Lower bounds from spin-reflection positivity for a 12-site piece of the triangular lattice in the attractive Hubbard model

The sites, with one orbital each, lie on a triangular grid:

   1   2
 3       4   5
   6   7   8   9
    10  11      12

The 18 nearest-neighbour bonds are 1–2, 4–5, 6–7–8–9, 10–11, 1–3, 2–4, 3–6, 4–7, 4–8, 5–8, 5–9, 6–10, 7–10, 7–11, 8–11 and 9–12. The Hamiltonian is H = −t Σ hᵢⱼ + U Σ nᵢ↑nᵢ↓, where hᵢⱼ = Σσ (c†ᵢσ cⱼσ + h.c.) hops along a bond. Here t = 1 and U = −2, so energies are in units of t.

E(N) is the lowest energy of this finite lattice model with N electrons. We certify E(14) and its even neighbours.

Bounds are rounded outwards (lower ones down, upper ones up), unless marked ≈. Differences and percentages come from the printed numbers, and errors marked < are rounded up.

Every multiplet of 14 electrons has a state with seven of each spin. Its amplitudes form a 792×792 matrix W, indexed by the up and down occupations a and b. H acts as L(W) = TW + WT + D∘W, where T is the one-body operator for seven spinless fermions, ∘ multiplies entries and D(a, b) = −2a·b. So D is minus a Gram matrix.

Replacing a Hermitian W by |W| can't raise that term and changes no other, so some lowest state has W₀ ⪰ 0 (Lieb). If W ≻ 0 and L(W) ⪰ eW, then E(14) tr(W₀W) = tr(W₀L(W)) ≥ e tr(W₀W). This matrix form of Barta's bound needs only 792×792 factorizations for 627,264 amplitudes. The one-electron levels are −3.6238, −2.1436, −1.5875, −1.0320, −0.2881, −0.0517, 0.5264, 1.0981, 1.2726, 1.6840, 1.8842 and 2.2614. W = 1 has L(W) = 2T − 14, so the lowest seven give e ≈ 2×(−8.2003) − 14 = −30.4006. The best determinant found gives −24.82295 and a converged Lanczos vector −25.50464. Errors below are measured from the latter, as shares of the correlation energy between the two, 0.68169.

The matrix exp(−βT) is a number-projected BCS state, and multiplying its entries by exp(−gD), a Gutzwiller factor, keeps it positive. With tr W² = 1 and δ = 10⁻⁷ added to the diagonal, the largest e and the Rayleigh quotient bracket E(14) (a dash is below −100):

β | g = 0 | g = 0.05 | g = 0.1 | g = 0.2 | g = 0.3
0.3 | [−27.4, −21.8] | [−27.6, −21.4] | [−27.7, −20.9] | [−28.1, −20.0] | [−28.4, −19.1]
0.5 | [−27.5, −23.6] | [−26.7, −23.4] | [−26.8, −23.1] | [−27.2, −22.3] | [−27.6, −21.3]
0.7 | [−69, −24.4] | [−27.3, −24.3] | [−26.29, −24.2] | [−26.7, −23.6] | [−27.1, −22.7]
1.5 | [–, −24.93] | [−59, −25.16] | [−33.4, −25.28] | [−26.25, −25.18] | [−26.30, −24.68]
3 | [–, −24.80] | [−73, −25.10] | [−49, −25.30] | [−40, −25.37] | [−36, −25.05]
10 | [–, −24.71] | [–, −25.02] | [–, −25.22] | [–, −25.32] | [–, −25.04]

The best lower bound here, at β = 1.5 and g = 0.2, errs by 109%, and the best upper bound, at β = 3 and g = 0.2, by 20%. The latter state's own lower bound is worse than that of W = 1. Lanczos vectors grown from W = 1 needn't be positive, so δ is tuned for their lower bounds.

steps | least eigenvalue of W | δ | E(14) ≥ | error | E(14) ≤ | error
4 | −0.03 | 0.1 | −27.93 | 356% | −23.103 | 352%
8 | −0.01 | 0.1 | −26.34 | 123% | −25.131 | 55%
12 | −0.007 | 0.1 | −27.45 | 285% | −25.451 | 7.9%
16 | −0.001 | 0.03 | −27.37 | 274% | −25.5001 | 0.67%
24 | −7×10⁻⁵ | 3×10⁻⁴ | −25.66 | 23% | −25.50461 | 0.0044%
32 | −3×10⁻⁶ | 3×10⁻⁵ | −25.520 | 2.3% | −25.50464 | <0.002%

After 103 Lanczos steps, W's eigenvalues begin 0.898, 0.227, 0.162, 0.152 and 0.137. With δ = 10⁻⁹ it proves −25.50465 ≤ E(14) ≤ −25.50464, in 7.7 s. Other sectors go the same way.

N | size of W | free electrons | E(N) ≥ | E(N) ≤ | E(N) − E(N − 2)
8 | 495 | −16.7738 | −20.1399 | −20.1398 | –
10 | 792 | −17.3500 | −22.4499 | −22.4498 | [−2.3101, −2.3099]
12 | 924 | −17.4534 | −24.4346 | −24.4345 | [−1.9848, −1.9846]
14 | 792 | −16.4006 | −25.5047 | −25.5046 | [−1.0702, −1.0700]
16 | 495 | −14.2044 | −25.8859 | −25.8858 | [−0.3813, −0.3811]
18 | 220 | −11.6592 | −26.0606 | −26.0605 | [−0.1748, −0.1746]

So at N = 14 the next pair costs 0.6887 to 0.6891 more than the last, against 1.1434 for free electrons.